Making a bootstrap see the offset charge of a loop of three Josephson junctions

Superconducting islands 1 and 2 and the ground, 0, are joined by the junctions 1–0 (two pairs at a time), 1–2 and 2–0. A junction of the default area, 1, has capacitance C and Josephson energy 0.25, in units of e²/2C. H = 4(n − g)ᵀc⁻¹(n − g) + V, where c is the capacitance matrix in units of C, nⱼ = −i ∂/∂φⱼ counts Cooper pairs, with no cut-off, the offset charges are g = (0.25, 0), and
  V = −0.25 cos φ₂ − 0.25 cos 2φ₁ − 0.25 cos(φ₁ − φ₂).
Bound the ground energy E₀.

Bounds, including those on the charging energy, ε and the shift, are rounded outwards (lower ones down, upper ones up). Gaps and percentages come from the printed numbers.

Here c = [2, −1; −1, 2], so the charging energy at g = 0 is (8n₁² + 8n₁n₂ + 8n₂²)/3. With the offsets it is (16n₁² + 16n₁n₂ + 16n₂² − 8n₁ − 4n₂ + 1)/6. With uⱼ = exp(iφⱼ), n − g has the same commutators as n, so squares alone can't prove more than the ground energy at g = 0. But charges are integers, which makes each of these products P nonnegative:
  n₁(n₁ − 1), n₂(n₂ − 1), (n₁ + n₂)(n₁ + n₂ − 1), (n₁ − n₂)(n₁ − n₂ − 1)

Subtracting
  0.6n₁(n₁ − 1) + 0.6(n₁ + n₂)(n₁ + n₂ − 1)
leaves the charging energy (44n₁² + 44n₁n₂ + 62n₂² − 4n₁ − 2n₂ + 5)/30, which is at least 0.1636 for all real n. Its offset can only raise the energy, so E₀ ≥ 0.1636 + min ε, where ε is the local energy of any exp F under (22n₁² + 22n₁n₂ + 31n₂²)/15 + V. Take
  F = 0.11 cos φ₂ + 0.04 cos 2φ₁ + 0.11 cos(φ₁ − φ₂)
  ∂₁F = −0.08 sin 2φ₁ − 0.11 sin(φ₁ − φ₂)
  ∂₂F = −0.11 sin φ₂ + 0.11 sin(φ₁ − φ₂)
  ε = (−8910 − 4840 cos φ₁ − 6800 cos φ₂ − 4600 cos 2φ₁ − 1936 cos(φ₁ + φ₂) − 6800 cos(φ₁ − φ₂) + 3751 cos 2φ₂ + 1936 cos(2φ₁ + φ₂) − 1936 cos(2φ₁ − φ₂) + 4840 cos(φ₁ − 2φ₂) + 1408 cos 4φ₁ + 1936 cos(3φ₁ − φ₂) + 3751 cos(2φ₁ − 2φ₂))/300000
A sum of squares proves ε ≥ −0.104, so E₀ ≥ 0.0596. On the charge states (−1, 1), (0, −1), (0, 0), (0, 1), (1, −1),
  H = [3.5, 0, −0.125, 0, 0; 0, 3.5, −0.125, 0, 0; −0.125, −0.125, 1/6, −0.125, −0.125; 0, 0, −0.125, 13/6, 0; 0, 0, −0.125, 0, 13/6],
and the vector (0.04, 0.04, 1, 0.06, 0.06) gives E₀ ≤ 0.1420.

Level L imposes ⟨O†O⟩ ≥ 0 on products of up to L of V's exponentials, or up to L − 1 and one charge, and ⟨O†PO⟩ ≥ 0 on products of up to L − 1. The duals are checked exactly. The gap is the distance to the best upper bound, relative to the shift E₀(g) − E₀(0) ≈ 0.165.

L | free moments | lower bound without P | with P | gap | seconds
1 | 23 | −0.072 | 0.067 | 0.43 | 0.04
2 | 138 | −0.02639 | 0.13841 | 7.3×10⁻⁴ | 0.9

A trial state with all |nⱼ| ≤ 15 gives E₀ ≤ 0.13853. At g = 0, level 2 with P and a similar trial state put E₀(0) in [−0.026382, −0.026326], so the shift lies in [0.164736, 0.164912].

kept at level 2 (selected cases) | lower bound | part of the full gain
no P | −0.0264 | 0%
only ⟨P⟩ ≥ 0 | 0.1295 | 94.6%
only single islands' P | 0.1381 | 99.8%
only P = n₁(n₁ − 1) | 0.0965 | 74.6%
only P = n₂(n₂ − 1) | −0.0264 | 0%
only P = (n₁ + n₂)(n₁ + n₂ − 1) | 0.0965 | 74.6%
everything | 0.1384 | 100%

The last optimum without P has ⟨n⟩ = g, and its least ⟨P⟩ is ⟨(n₁ + n₂)(n₁ + n₂ − 1)⟩ = −0.18, which no integer charge allows.

As the first offset varies:

g₁ | E₀, from level 2 and a trial state
0 | [−0.026382, −0.026326]
0.1 | [−0.000006, 0.000070]
0.2 | [0.079117, 0.079215]
0.3 | [0.21082, 0.21097]
0.4 | [0.39458, 0.39486]